Casimir bounds for a Heisenberg magnet on an infinite decorated chain of four sites per cell

Site i has spin sᵢ and spin vector Sᵢ (ħ = 1). H is the sum of h over all shifts of the site numbers by multiples of 4. Enclose the ground-state energy per cell, e₀, for
  (a) h = −S₁·S₄ + 3S₂·S₃ + 2S₂·S₇ + 3S₃·S₄, with all spins 1/2
  (b) h = 2S₁·S₄ + 2S₂·S₃ + 2S₂·S₇ + 3S₃·S₄, with spin 1 on sites 1 and 2; 1/2 on sites 3 and 4
  (c) h = S₁·S₄ + S₂·S₃ + S₂·S₇ + 2S₃·S₄, with spin 1/2 on sites 1 and 3; 1 on sites 2 and 4
  (d) h = 2S₁·S₄ + 2S₂·S₃ + 3S₂·S₇ − S₃·S₄, with all spins 1/2

Bounds are rounded outwards (lower ones down, upper ones up). Percentages come from the rounded numbers as printed.

(a) Giving each term its own lowest eigenvalue, e₀ ≥ −25/4. Larger blocks can do better, and the addition of angular momenta solves some of them. Translates of a term count as the same term.

If the spins of two groups of sites add up to p ≥ q, the scalar product of their spin vectors is at least −q(p + 1). Allowing stars (a site with some of its neighbours), write h as the sum of the left sides in
  −S₁·S₄ ≥ −1/4
  S₃·(S₂ + S₄) ≥ −(1/2)·2 = −1
  2S₇·(S₂ + S₆ + S₈) ≥ −2·(1/2)·(5/2) = −5/2
The shared terms add up: 1 + 2 = 3 for S₂·S₃, S₃·S₄. So e₀ ≥ −15/4 = −3.75.

For an upper bound, take the state, repeated every four sites, with
  S₂ + S₄ (spin 1) and S₃ coupled to spin 1/2 up, with scalar product −1 and ⟨S₂ᶻ⟩ = ⟨S₄ᶻ⟩ = 1/3, ⟨S₃ᶻ⟩ = −1/6
  S₁ᶻ = 1/2
In a group of sites at its largest spin p, Sᵢ acts as sᵢ/p times the group's spin, and an inner bond gives sᵢsⱼ. The moments follow from a rule: if spins p and q are coupled to total spin S with Sᶻ = S, the first has the mean z component [S(S+1) + p(p+1) − q(q+1)]/(2S + 2). A bond between separate factors of the state gives ⟨Sᵢᶻ⟩⟨Sⱼᶻ⟩. This gives ⟨h⟩ = −(1/2)·(1/3) + 3·(−1/2) + 2·(1/3)·(−1/6) + 3·(−1/2) = −59/18 ≤ −3.2777.

Hence −3.75 ≤ e₀ ≤ −3.2777, a gap of 14% of the trial energy's depth below the spectrum's mean (at 0). A ring of 12 sites gives −3.492 (uncertified).

(b) Term by term, e₀ ≥ −33/4.

Allowing stars, write h as the sum of the left sides in
  S₁·S₄ ≥ −1
  2S₇·(S₂ + S₆ + S₈) ≥ −2·(1/2)·(7/2) = −7/2
  S₄·(S₁ + S₃) ≥ −(1/2)·(5/2) = −5/4
Here 1 + 1 = 2 for S₁·S₄; 2 + 1 = 3 for S₃·S₄. So e₀ ≥ −23/4 = −5.75.

For an upper bound, take the state, repeated every eight sites, with
  S₁ and S₄ coupled to spin 1/2 down, with scalar product −1 and ⟨S₁ᶻ⟩ = −2/3, ⟨S₄ᶻ⟩ = 1/6
  S₆ + S₁₀ (spin 2) and S₁₁ coupled to spin 3/2 up, with scalar product −3/2 and ⟨S₆ᶻ⟩ = ⟨S₁₀ᶻ⟩ = 9/10, ⟨S₁₁ᶻ⟩ = −3/10
  S₈ and S₅ + S₇ (spin 3/2) coupled to spin 1 down, with scalar product −5/4 and ⟨S₅ᶻ⟩ = −5/6, ⟨S₇ᶻ⟩ = −5/12, ⟨S₈ᶻ⟩ = 1/4
Two cells give e₀ ≤ [2·(−1) + 2·(−3/4) + 2·(9/10)·(−5/12) + 3·(−3/10)·(1/6) + 2·(−5/6) + 2·(9/10)·(−5/12) + 2·(−3/4) + 3·(−5/12)]/2 = −287/60 ≤ −4.7833.

Hence −5.75 ≤ e₀ ≤ −4.7833, a gap of 20% of the trial energy's depth below the spectrum's mean (at 0).

(c) Term by term, e₀ ≥ −5.

Allowing stars, write h as the sum of the left sides in
  S₇·(S₂ + S₆ + S₈) ≥ −(1/2)·4 = −2
  S₄·(S₁ + S₃) ≥ −1·2 = −2
Here 1 + 1 = 2 for S₃·S₄. So e₀ ≥ −4.

For an upper bound, take the state, repeated every four sites, with
  S₅ + S₇ (spin 1) and S₂ + S₈ (spin 2) coupled to spin 1 up, with scalar product −3 and ⟨S₂ᶻ⟩ = ⟨S₈ᶻ⟩ = 3/4, ⟨S₅ᶻ⟩ = ⟨S₇ᶻ⟩ = −1/4
This gives ⟨h⟩ = −3/4 + (3/4)·(−1/4) − 3/4 + 2·(−3/4) = −51/16 = −3.1875.

Hence −4 ≤ e₀ ≤ −3.1875, a gap of 25% of the trial energy's depth below the spectrum's mean (at 0).

(d) Term by term, e₀ ≥ −11/2.

Allowing stars, write h as the sum of the left sides in
  −S₃·S₄ ≥ −1/4
  2S₁·S₄ ≥ −2·(1/2)·(3/2) = −3/2
  S₂·S₇ ≥ −(1/2)·(3/2) = −3/4
  2S₂·(S₃ + S₇) ≥ −2·(1/2)·2 = −2
Here 1 + 2 = 3 for S₂·S₇. So e₀ ≥ −9/2 = −4.5.

For an upper bound, take the state, repeated every four sites, with
  the singlets S₁·S₄ = S₂·S₇ = −3/4
This gives ⟨h⟩ = 2·(−3/4) + 3·(−3/4) = −15/4 = −3.75.

Hence −4.5 ≤ e₀ ≤ −3.75, a gap of 20% of the trial energy's depth below the spectrum's mean (at 0). A ring of 12 sites gives −3.979.